Intermediate Hamiltonians for the Hellmann pseudopotential

In the continuum in three dimensions, H = −½∇² + V(r) in atomic units, with V(r) = −1/r + 20e^(−r)/r. Bound the lowest level E with ℓ = 0 and with ℓ = 1, by splitting off a solvable Coulomb Hamiltonian H₀ and projecting the rest on N functions. Errors, in brackets, are relative to the binding energy.

Bounds are rounded outwards (lower ones down, upper ones up), and the Sturmians' κ and Z in the safe direction. Errors come from the printed numbers.

Write H = H₀ + W with W > 0. By Cauchy–Schwarz, W ≥ Σ|i⟩(B⁻¹)ᵢⱼ⟨j| for any N functions, where Bᵢⱼ = ⟨i|1/W|j⟩. Bazley takes H₀'s lowest eigenstates, so the levels are bounded below by those of an N×N matrix, but capped at the first level of H₀ that is left out. Ritz's upper bound uses ⟨i|W|j⟩ in place of B⁻¹. Integrals and eigenvalues are enclosed in interval arithmetic, and errors are measured from the middle of a validated node count's interval. The tables give that matrix's lowest eigenvalue, the cap, and the resulting bounds.

For ℓ = 0, −0.1015048 < E < −0.1015047, and the next level is between −0.0479293 and −0.0479292. The base potential −1.05/r leaves W = 0.05/r + 20e^(−r)/r. H₀'s levels begin −0.55125, −441/3200 and −49/800, and its first two reduced radial functions are r e^(−21r/20) and (1 − 21r/40)r e^(−21r/40). In the first, ⟨1/W⟩ ≈ 0.788585, whose inverse 1.26809 replaces ⟨W⟩ = 3724581/384400 ≈ 9.68934. For N = 2, with normalized functions, B ≈ [[0.788585, −2.60369], [−2.60369, 65.0793]] and B⁻¹ ≈ [[1.46110, 0.0584556], [0.0584556, 0.0177046]].
N | matrix's lowest | cap | lower | Ritz | lower, next level
1 | 0.7168 | −441/3200 | −0.138 (36%) | 9.14 (9100%) | −0.1379 (188%)
2 | −0.1234 | −49/800 | −0.124 (22%) | −0.046 (55%) | −0.0613 (28%)
3 | −0.1213 | −441/12800 | −0.122 (20%) | −0.087 (14%) | −0.0565 (18%)
4 | −0.1205 | −0.02205 | −0.121 (19%) | −0.089 (12%) | −0.0560 (17%)
6 | −0.1198 | −9/800 | −0.120 (18%) | −0.091 (10%) | −0.0557 (16%)
The cap sets the lower bound on E at N = 1.

The deeper base −1.9/r, tuned for N = 6, has the levels −1.805, −0.45125 and −361/1800. In its lowest state, ⟨1/W⟩ ≈ 0.10993573, whose inverse 9.09622 replaces ⟨W⟩ = 183787/7200 ≈ 25.5260. For N = 2, with normalized functions, B ≈ [[0.1099357, −0.1291232], [−0.1291232, 2.104225]] and B⁻¹ ≈ [[9.80275, 0.601534], [0.601534, 0.512147]].
N | matrix's lowest | cap | lower | Ritz | lower, next level
1 | 7.291 | −0.45125 | −0.452 (345%) | 23.8 (23500%) | −0.452 (843%)
2 | 0.0156 | −361/1800 | −0.201 (98%) | 0.587 (678%) | −0.201 (319%)
3 | −0.101374 | −361/3200 | −0.113 (11%) | −0.0997 (1.8%) | −0.1129 (136%)
4 | −0.1015609 | −0.0722 | −0.101561 (0.055%) | −0.10136 (0.14%) | −0.0722 (51%)
6 | −0.1015395 | −361/9800 | −0.101540 (0.035%) | −0.101435 (0.069%) | −0.047957 (0.058%)
The cap sets the lower bound on E at N = 1, 2 and 3.

Bound Coulomb states are not complete, but the Sturmians Sₙ, which are r e^(−κr) times Laguerre polynomials orthonormal in the weight 1/r, are. With a base −Z/r, they make H₀ + ½κ² diagonal, with entries κ(n + 1) − Z for n = 0, 1, …. Projecting W on Sₙ/r then proves E ≥ −½κ² if that diagonal plus B⁻¹ is positive, and no omitted entry is negative. Any Z ≥ 1 keeps W positive, and Z is taken about as large as the omitted entries allow. The Ritz column uses its own κ, at which −½κ² is its result. For N = 1, κ = 0.525 and Z = 1.05 give the entries −0.525 and 0, and B⁻¹ ≈ 1.16306 lifts the first to 0.64. For N = 2, κ = 0.4537 and Z = 1.36 give the entries −0.9063, −0.4526 and 0.0011. Then B ≈ [[0.5648227, −0.6168542], [−0.6168542, 1.501994]], and the sum [[2.30411, 1.31848], [1.31848, 0.754670]] has determinant 0.00045.
N | κ | Z | lower | Sturmian Ritz | time
1 | 0.525 | 1.05 | −0.138 (36%) | none found | 60 ms
2 | 0.4537 | 1.36 | −0.1030 (1.5%) | −0.072 (29%) | 0.2 s
3 | 0.45108 | 1.8 | −0.10174 (0.23%) | −0.1001 (1.4%) | 0.3 s
4 | 0.45086 | 2.2 | −0.10164 (0.13%) | −0.10093 (0.57%) | 0.4 s
6 | 0.450621 | 3.1 | −0.101530 (0.025%) | −0.10123 (0.27%) | 0.6 s
From below, six Sturmians beat the best result with six bound states.

For ℓ = 1, −0.07996768 < E < −0.07996767, and the next level is between −0.04020 and −0.04019. With the base −1.05/r, H₀'s levels begin −441/3200, −49/800 and −441/12800, and its first two reduced radial functions are r²e^(−21r/40) and (1 − 7r/40)r²e^(−7r/20). In the first, ⟨1/W⟩ ≈ 41.2810, whose inverse 0.0242242 replaces ⟨W⟩ ≈ 0.374453. For N = 2, with normalized functions, B ≈ [[41.2810, −45.0824], [−45.0824, 229.350]] and B⁻¹ ≈ [[0.0308458, 0.00606323], [0.00606323, 0.00555197]].
N | matrix's lowest | cap | lower | Ritz | lower, next level
1 | −0.11359 | −49/800 | −0.1136 (42%) | 0.237 (396%) | −0.0613 (53%)
2 | −0.10767 | −441/12800 | −0.1077 (35%) | −0.0736 (8.0%) | −0.0550 (37%)
3 | −0.10526 | −0.02205 | −0.1053 (32%) | −0.0752 (6.0%) | −0.0540 (34%)
4 | −0.10406 | −49/3200 | −0.1041 (30%) | −0.0758 (5.2%) | −0.0535 (33%)
6 | −0.10294 | −441/51200 | −0.1030 (29%) | −0.0762 (4.7%) | −0.0530 (32%)

The deeper base −3.1/r, tuned for N = 6, has the levels −1.20125, −961/1800 and −961/3200. In its lowest state, ⟨1/W⟩ ≈ 0.326810, whose inverse 3.05988 replaces ⟨W⟩ ≈ 6.69324. For N = 2, with normalized functions, B ≈ [[0.3268103, −0.2663529], [−0.2663529, 1.655395]] and B⁻¹ ≈ [[3.52170, 0.566640], [0.566640, 0.695258]].
N | matrix's lowest | cap | lower | Ritz | lower, next level
1 | 1.859 | −961/1800 | −0.534 (568%) | 5.50 (6980%) | −0.534 (1230%)
2 | 0.0217 | −961/3200 | −0.301 (276%) | 0.187 (334%) | −0.301 (649%)
3 | −0.07606 | −0.1922 | −0.193 (141%) | −0.0732 (8.5%) | −0.193 (380%)
4 | −0.0799502 | −961/7200 | −0.1335 (67%) | −0.07985 (0.15%) | −0.1335 (232%)
6 | −0.07997700 | −961/12800 | −0.0799770 (0.012%) | −0.079941 (0.033%) | −0.0751 (87%)
The cap sets the lower bound on E at N = 1, 2, 3 and 4.

With Sturmians, the entries are κ(n + 2) − Z. For N = 1, κ = 0.4042 and Z = 1.2 give the entries −0.3916 and 0.0126, and B⁻¹ ≈ 0.391912 lifts the first to 0.00031. For N = 2, κ = 0.40064 and Z = 1.6 give the entries −0.79872, −0.39808 and 0.00256. Then B ≈ [[1.1131032, −0.42783081], [−0.42783081, 1.1940969]], and the sum [[0.2431458, 0.3732882], [0.3732882, 0.5731177]] has determinant 7.1×10⁻⁶.
N | κ | Z | lower | Sturmian Ritz | time
1 | 0.4042 | 1.2 | −0.0817 (2.2%) | −0.0450 (44%) | 70 ms
2 | 0.40064 | 1.6 | −0.08026 (0.37%) | −0.07912 (1.1%) | 0.2 s
3 | 0.4003 | 2 | −0.08013 (0.20%) | −0.07916 (1.0%) | 0.2 s
4 | 0.40008 | 2.4 | −0.080033 (0.082%) | −0.07940 (0.71%) | 0.3 s
6 | 0.399944 | 3.1 | −0.0799777 (0.013%) | −0.079888 (0.10%) | 0.7 s
From below, these Sturmians don't beat the best result with six bound states.